Bounds on the lowest ²A₁ and ⁴A₁ levels of LiH₃³⁺ (triangle with a tail, R = 1.5 bohr)

Three electrons move in the continuum around fixed nuclei: H(1), H(2) and H(3) form an equilateral triangle of side R, and Li is a distance R beyond H(3), on the line from the triangle's centre, where R = 1.5. In atomic units Ĥ = h₁ + h₂ + h₃ + 1/r₁₂ + 1/r₁₃ + 1/r₂₃, with h = −∇²/2 − 1/r_H(1) − 1/r_H(2) − 1/r_H(3) − 3/r_Li. Energies omit the nuclear repulsion, 3·1/1.5 + 3/1.5 + 2·3/2.8978 ≈ 6.071. The point group is C2v, with H(1) at (0, 0.75, −1.62), H(2) at (0, −0.75, −1.62), H(3) at (0, 0, −0.32) and Li at (0, 0, 1.18). In each of the sectors ²A₁ (totally symmetric) and ⁴A₁, the levels are E₀ ≤ E₁ ≤ …, with each multiplet counted once. Enclose E₀.

Bounds are rounded outwards (lower ones and ρ down, upper ones up). Percentage gaps come from the printed numbers.

The simplest bound unites the centres. With the hydrogen-like g_A = −∇²/2 − 6/r_A, h = (1/6)g_H(1) + (1/6)g_H(2) + (1/6)g_H(3) + (1/2)g_Li, so dropping the repulsion and filling each g's shells gives at least −40.5 for doublets (1s² 2s) and −27 for quartets (1s 2s 2p). The states of h below −0.88 are counted by the eigenvalues above 1 of its Birman–Schwinger kernel. Expanding that in 2024 Sturmians, with a bound on the rest, shows that eigenvalue number 28 is at most 0.992, so there are only 27: 12×a₁ + 6×b₂ + 6×b₁ + 3×a₂. Gaussian orbitals |i⟩ approximate those, and 3×a₁ + 2×b₂ + b₁ more allow for correlation. Bounds on their residuals prove h ≥ Σ eᵢ|i⟩⟨i| − 0.88(1 − P), where P projects on all 33. These are the main ones used below, with their radius about the centre of charge, their mean inverse distance from each kind of centre (which shows where they sit) and their e:

orbital | √⟨r²⟩ | ⟨1/r_H(1)⟩ | ⟨1/r_H(3)⟩ | ⟨1/r_Li⟩ | e
1a₁ | 1.28 | 0.35 | 0.69 | 2.98 | −5.878
2a₁ | 1.27 | 0.76 | 1.34 | 0.66 | −3.473
3a₁ | 1.84 | 0.87 | 0.82 | 0.62 | −2.535
1b₂ | 1.75 | 0.52 | 0.67 | 0.68 | −2.466
1b₁ | 1.7 | 0.40 | 0.65 | 0.76 | −2.404
4a₁ | 2.4 | 0.30 | 0.45 | 0.80 | −2.071
5a₁ | 2.6 | 0.43 | 0.64 | 0.50 | −1.690
6a₁ | 2.6 | 0.38 | 0.45 | 0.42 | −1.491
1a₂ | 2.6 | 0.37 | 0.45 | 0.43 | −1.486

Without repulsion a configuration has its bare energy, the sum of its e. Bazley's projection restores part of the repulsion: by Cauchy–Schwarz, 1/r₁₂ is at least the operator that is (Q r₁₂ Q)⁻¹ on a set Q of orbital pairs and 0 elsewhere. One use of it is to split Ĥ into pairs, as half the sum of hᵢ + hⱼ + 2/rᵢⱼ. Each term is then above −8.336 (³A₁) as a triplet and −8.869 (¹A₁) as a singlet. That gives (3/4)(−8.336 − 8.869) ≥ −12.904 for doublets, which have on average 3/2 pairs of each kind, and (3/2)(−8.336) ≥ −12.504 for quartets, whose three pairs are all triplets. With the three projected repulsions kept together, a state with an electron outside P is only known to lie above the other two electrons' bound plus that electron's −0.88. That is a ceiling on the bounds, at −10.208 − 0.88 = −11.088 for doublets and −8.816 − 0.88 = −9.696 for quartets. With all pairs in Q, the sectors with the lowest bounds are:

sector | lowest configuration | bare | configurations | E₀ ≥
²A₁ | (1a₁)² 2a₁ | −5.878 − 5.878 − 3.473 = −15.229 | 3286 | −12.643
²B₂ | (1a₁)² 1b₂ | −5.878 − 5.878 − 2.466 = −14.222 | 3062 | −11.720
²B₁ | (1a₁)² 1b₁ | −5.878 − 5.878 − 2.404 = −14.160 | 2918 | −11.504
²A₂ | (1a₁)² 1a₂ | −5.878 − 5.878 − 1.486 = −13.242 | 2702 | ceiling
⁴A₁ | 1a₁ 2a₁ 3a₁ | −5.878 − 3.473 − 2.535 = −11.886 | 1403 | −10.343
⁴B₂ | 1a₁ 2a₁ 1b₂ | −5.878 − 3.473 − 2.466 = −11.817 | 1403 | −10.272
⁴B₁ | 1a₁ 2a₁ 1b₁ | −5.878 − 3.473 − 2.404 = −11.755 | 1347 | −10.154
⁴A₂ | 1a₁ 2a₁ 1a₂ | −5.878 − 3.473 − 1.486 = −10.837 | 1303 | ceiling

The next bare energies in ²A₁ are (1a₁)² 3a₁ at −14.291, (1a₁)² 4a₁ at −13.827 and (1a₁)² 5a₁ at −13.446. The next bare energies in ⁴A₁ are 1a₁ 2a₁ 4a₁ at −11.422, 1a₁ 2a₁ 5a₁ at −11.041 and 1a₁ 2a₁ 6a₁ at −10.842. With Q limited to pairs of the lowest orbitals (47 s in all), the ceiling and the first two levels' bounds are:

orbitals | ²A₁ ceiling | E₀ ≥ | E₁ ≥ | ⁴A₁ ceiling | E₀ ≥ | E₁ ≥
2 | −11.267 | −12.923 | −12.842 | −9.732 | −11.388 | −10.924
3 | −11.256 | −12.830 | −12.448 | −9.711 | −10.903 | −10.522
4 | −11.256 | −12.829 | −12.448 | −9.711 | −10.903 | −10.522
6 | −11.228 | −12.801 | −12.039 | −9.709 | −10.520 | −10.433
9 | −11.224 | −12.794 | −11.898 | −9.707 | −10.415 | −10.319
13 | −11.217 | −12.783 | −11.876 | −9.705 | −10.391 | −10.066
27 | −11.207 | −12.773 | −11.863 | −9.703 | −10.379 | −10.000
30 | −11.171 | −12.726 | −11.804 | −9.699 | −10.352 | −9.992
33 | −11.088 | −12.643 | −11.720 | −9.696 | −10.343 | −9.974

For a normalized ψ of K symmetrized correlated Gaussians, λ = ⟨Ĥ⟩ is an upper bound and r = (Ĥ − λ)ψ is the residual. If λ < ρ ≤ E₁, then (Ĥ − E₀)(Ĥ − ρ) ≥ 0, which gives Temple's E₀ ≥ λ − ‖r‖²/(ρ − λ). Even with half its kinetic energy, h is certified to stay above −11.9. So with T the electrons' kinetic energy and any s > 0, Ĥ + c ≥ (T + s)/2 for c = 35.7 + s/2. Dividing the product by Ĥ + c discounts the residual's short wavelengths, and gives the weighted bound E₀ ≥ λ − μ(ρ + c)/(ρ − λ) for a certified μ ≥ 2⟨r|(T + s)⁻¹|r⟩. Both norms are rounded up far enough to cover the rounding of λ.

²A₁ has ρ = −11.72, s = 10 and c = 40.7:

K | λ | ‖r‖² | μ | Temple's bound | weighted bound | seconds
2 | −12.177 | 36.7 | 0.416 | −92.5 | −38.558 | 0.3
4 | −12.322 | 26.0 | 0.182 | −55.6 | −21.084 | 0.6
8 | −12.414 | 14.3 | 0.0768 | −33.1 | −15.622 | 1.2
16 | −12.448 | 12.4 | 0.0321 | −29.5 | −13.726 | 2.9
32 | −12.462 | 6.37 | 0.0106 | −21.05 | −12.876 | 8.3
64 | −12.467 | 3.82 | 0.00300 | −17.59 | −12.584 | 27
128 | −12.4688 | 2.01 | 0.000676 | −15.16 | −12.4950 | 110

In the last row ρ − λ = 0.7488, so the weighted bound subtracts 0.000676·28.98/0.7488 ≤ 0.0262.

⁴A₁ has ρ = −9.974, s = 10 and c = 40.7:

K | λ | ‖r‖² | μ | Temple's bound | weighted bound | seconds
2 | −9.972 | 26.0 | 0.379 | no bound | no bound | 0.3
4 | −10.119 | 18.7 | 0.163 | −139.1 | −44.660 | 0.6
8 | −10.212 | 12.6 | 0.0853 | −63.2 | −21.225 | 1.3
16 | −10.264 | 10.4 | 0.0468 | −46.2 | −15.223 | 3.4
32 | −10.286 | 6.39 | 0.0173 | −30.8 | −11.990 | 9.3
64 | −10.295 | 3.74 | 0.00499 | −22.0 | −10.773 | 26
128 | −10.297 | 2.23 | 0.00132 | −17.21 | −10.423 | 110

In the last row ρ − λ = 0.323, so the weighted bound subtracts 0.00132·30.726/0.323 ≤ 0.126.

Here are the lower bounds together. In brackets is each one's gap to the best upper bound, relative to the ionization energy (the ion's ground energy, from a separate trial function, less this level's upper bound: −10.054 + 12.468 = 2.414 for ²A₁) and the mean electron repulsion (1.502 for ⁴A₁).

method | ²A₁ | ⁴A₁
united centres | −40.5 (1161%) | −27 (1112%)
bare | −15.229 (114%) | −11.886 (106%)
pairs | −12.904 (18%) | −12.504 (147%)
Bazley, 33 orbitals | −12.643 (7.2%) | −10.343 (3.1%)
Temple | −15.16 (111%) | −17.21 (460%)
weighted | −12.4950 (1.1%) | −10.423 (8.4%)
E₀ ∈ | [−12.4950, −12.4688] | [−10.343, −10.297]

⁴A₁ − ²A₁ is in [2.1258, 2.1980], and the first row whose bound on ⁴A₁ proves that order is "bare". Adding at least 6.070 for the centres puts ²A₁ above −6.425, at least 1.297 above separated ground-state Li⁺ + H + H⁺ + H⁺ (at most −(3 − 5/16)² − 1/2 ≤ −7.722, by a screened 1s² trial function). Adding at least 6.070 for the centres puts ⁴A₁ above −4.273, at least 1.227 above separated ground-state Li²⁺ + H + H + H⁺ (−9/2 − 1/2 − 1/2 = −5.5). The lowest doublet is ²A₁, as the same methods give ²B₂ ≥ −11.720, ²B₁ ≥ −11.504 and at least −11.088 in every other sector. The lowest quartet is ⁴A₁, as the same methods give ⁴B₂ ≥ −10.272, ⁴B₁ ≥ −10.154 and at least −9.696 in every other sector. The last trial functions have these means, which are not bounds (Σ runs over the electrons or their pairs, and equivalent centres are averaged):

state | kinetic energy | r₁₂ | Σ1/rᵢⱼ | Σ1/r_H(1) | Σ1/r_H(3) | Σ1/r_Li
²A₁ | 8.228 | 1.95 | 2.467 | 1.650 | 2.436 | 5.809
⁴A₁ | 7.130 | 2.40 | 1.502 | 1.959 | 2.691 | 4.107